Temple's bound for an excited level of He₂H₃⁶⁺ as a trigonal bipyramid

Nuclei 1–3 (charge 1) are at height z = 0, 1.8 from the z axis, at azimuths 0°, 120° and 240°; nucleus 4 (charge 2) is at (0,0,1.8); nucleus 5 (charge 2) is at (0,0,−1.8). They are held fixed. An electron in ℝ³, at distances r₁, …, r₅ from them, has H = −½Δ − 1/r₁ − 1/r₂ − 1/r₃ − 2/r₄ − 2/r₅ in atomic units. We enclose the lowest level E that transforms like z under D₃h, about the centroid, from a trial function's mean ⟨H⟩ and variance σ².

Bounds are rounded outwards (lower ones down, upper ones up), and gaps come from the printed numbers. Each basis's ⟨H⟩ and Eckart's numerator are rounded up, and ρ and Eckart's denominator down.

The point group D₃h makes the sites within {1–3} and {4,5} equivalent. The distances, which the sums use unrounded, are
site | to 1 | to 2 | to 3 | to 4 | to 5 | others' charge/distance, summed
1 | 0 | 3.12 | 3.12 | 2.55 | 2.55 | 2.21
4 | 2.55 | 2.55 | 2.55 | 0 | 3.6 | 1.73

All trial functions below have E's symmetry. If ρ is at most the next level of that symmetry, then ⟨(H−E)(H−ρ)⟩ ≥ 0, so E ≥ ⟨H⟩ − σ²/(ρ − ⟨H⟩) once ⟨H⟩ < ρ. Birman–Schwinger with N Sturmian shells on each of the 5 sites and a bounded tail certifies these floors under the first three such levels:
N | lowest | second | third | time
2 | −6.73 | −3.57 | −3.55 | 30 ms
4 | −4.55 | −2.32 | −2.04 | 30 ms
6 | −4.00 | −2.01 | −1.78 | 30 ms
8 | −3.86 | −1.90 | −1.75 | 50 ms
12 | −3.78 | −1.83 | −1.74 | 0.2 s
20 | −3.746 | −1.809 | −1.731 | 4.3 s
So take ρ = −1.81.

As a first trial function u, add up
3e^(−0.4rᵢ²) + 10e^(−2rᵢ²) + 7e^(−12rᵢ²) for i = 4, and its negative for i = 5.
With T = −½Δ and V = T − H, normalized u has ⟨T⟩ = 1.91, ⟨V⟩ = 5.60, ‖Tu‖² = 12.86, 2⟨Tu,Vu⟩ = 40.73 and ⟨V²⟩ = 44.99. So ⟨H⟩ is in [−3.69, −3.68] and σ² = ‖Hu‖² − ⟨H⟩² ≈ 12.86 − 40.73 + 44.99 − 13.57, from unrounded integrals, is at most 3.55, which gives E ≥ −3.69 − 3.55/1.87 ≥ −5.59.

Now give each site Gaussians with exponents 0.04×2.5ʲ, j = 0–32 for s, 0–16 for p, 0–7 for d and 2–5 for f, and keep their combinations of that symmetry; the interval integrals take 10 s. Temple uses the Ritz vector, and Lehmann's bound is Temple's maximized over the basis, which grows in j or in angular momentum, whichever gives the smaller σ². The split is the percentage of σ² within 0.06 of a site, from 0.06 to 0.6, and beyond 0.6 (uncertified).
basis | size | ⟨H⟩ | σ² ≤ | split | Temple | Lehmann | its gap/(−E)
s, j≤4 | 5 | −3.533 | 4.34 | 40/52/8 | −6.06 | −4.16 | 17%
s, j≤7 | 8 | −3.710 | 3.03 | 87/12/1 | −5.31 | −4.12 | 11%
s, j≤11 | 12 | −3.715 | 0.635 | 92/2/6 | −4.05 | −3.93 | 5.8%
s, j≤16 | 17 | −3.7154 | 0.110 | 57/6/37 | −3.774 | −3.768 | 1.4%
s, j≤21 | 22 | −3.7154 | 0.0531 | 12/12/76 | −3.744 | −3.742 | 0.71%
sp, j≤21 | 56 | −3.73542 | 0.00885 | 70/3/27 | −3.7401 | −3.7397 | 0.11%
sp, j≤26 | 61 | −3.73542 | 0.00346 | 22/8/70 | −3.7373 | −3.7368 | 0.037%
spd, j≤26 | 77 | −3.735938 | 0.000785 | 80/3/17 | −3.73635 | −3.73633 | 0.010%
spd, j≤32 | 83 | −3.7359380 | 0.000203 | 24/12/64 | −3.736044 | −3.736028 | 0.0024%
spdf, j≤32 | 99 | −3.7359484 | 0.000104 | 40/12/48 | −3.736003 | −3.735998 | 0.0013%
In the last row Temple's bound is 0.000104/1.93 ≈ 5.4×10⁻⁵ under ⟨H⟩, and beats the Sturmian floor −3.746.

Raising the top exponent from 954 to 93132 divides σ² by 5.8 and lifts Temple's bound by 0.28, while the unrounded ⟨H⟩ moves by 2×10⁻⁵. In the row s, j≤4, Lehmann's vector cuts Temple's error, measured from −3.7359484, 5.5-fold although only 33% of it is the wanted state; 20% is the last row's second Ritz state, at −1.80.

Leaving out some of the 99 functions moves the two unrounded bounds as follows:
left out | ⟨H⟩ rises by | Lehmann falls by
j>11 | 2.3×10⁻⁵ | 0.030
exponents up to 0.1 | 2.4×10⁻⁷ | 6.6×10⁻⁷
p | 0.0032 | 0.0014
d | 0.00033 | 0.00040
f | 1.0×10⁻⁵ | 3.0×10⁻⁵
those on {1–3} | 0.00011 | 0.00013
those on {4,5} | 0.62 | 0.24

With ρ = −3.57 from N = 2, Temple's last gap would be 0.00063 in place of 5.4×10⁻⁵. Lehmann's method with two levels under ρ = −1.74 gives E ≥ −3.735996. Its floor for the second level of this symmetry, with the second Ritz value, puts that level in [−1.8041, −1.8018], which is [1.9318, 1.9342] above E. By Eckart's inequality, at most (⟨H⟩ − E)/(ρ − E) ≤ 4.8×10⁻⁵/1.92 ≤ 2.5×10⁻⁵ of the last Ritz vector's squared norm lies outside the true state. Altogether −3.735996 ≤ E ≤ −3.7359484.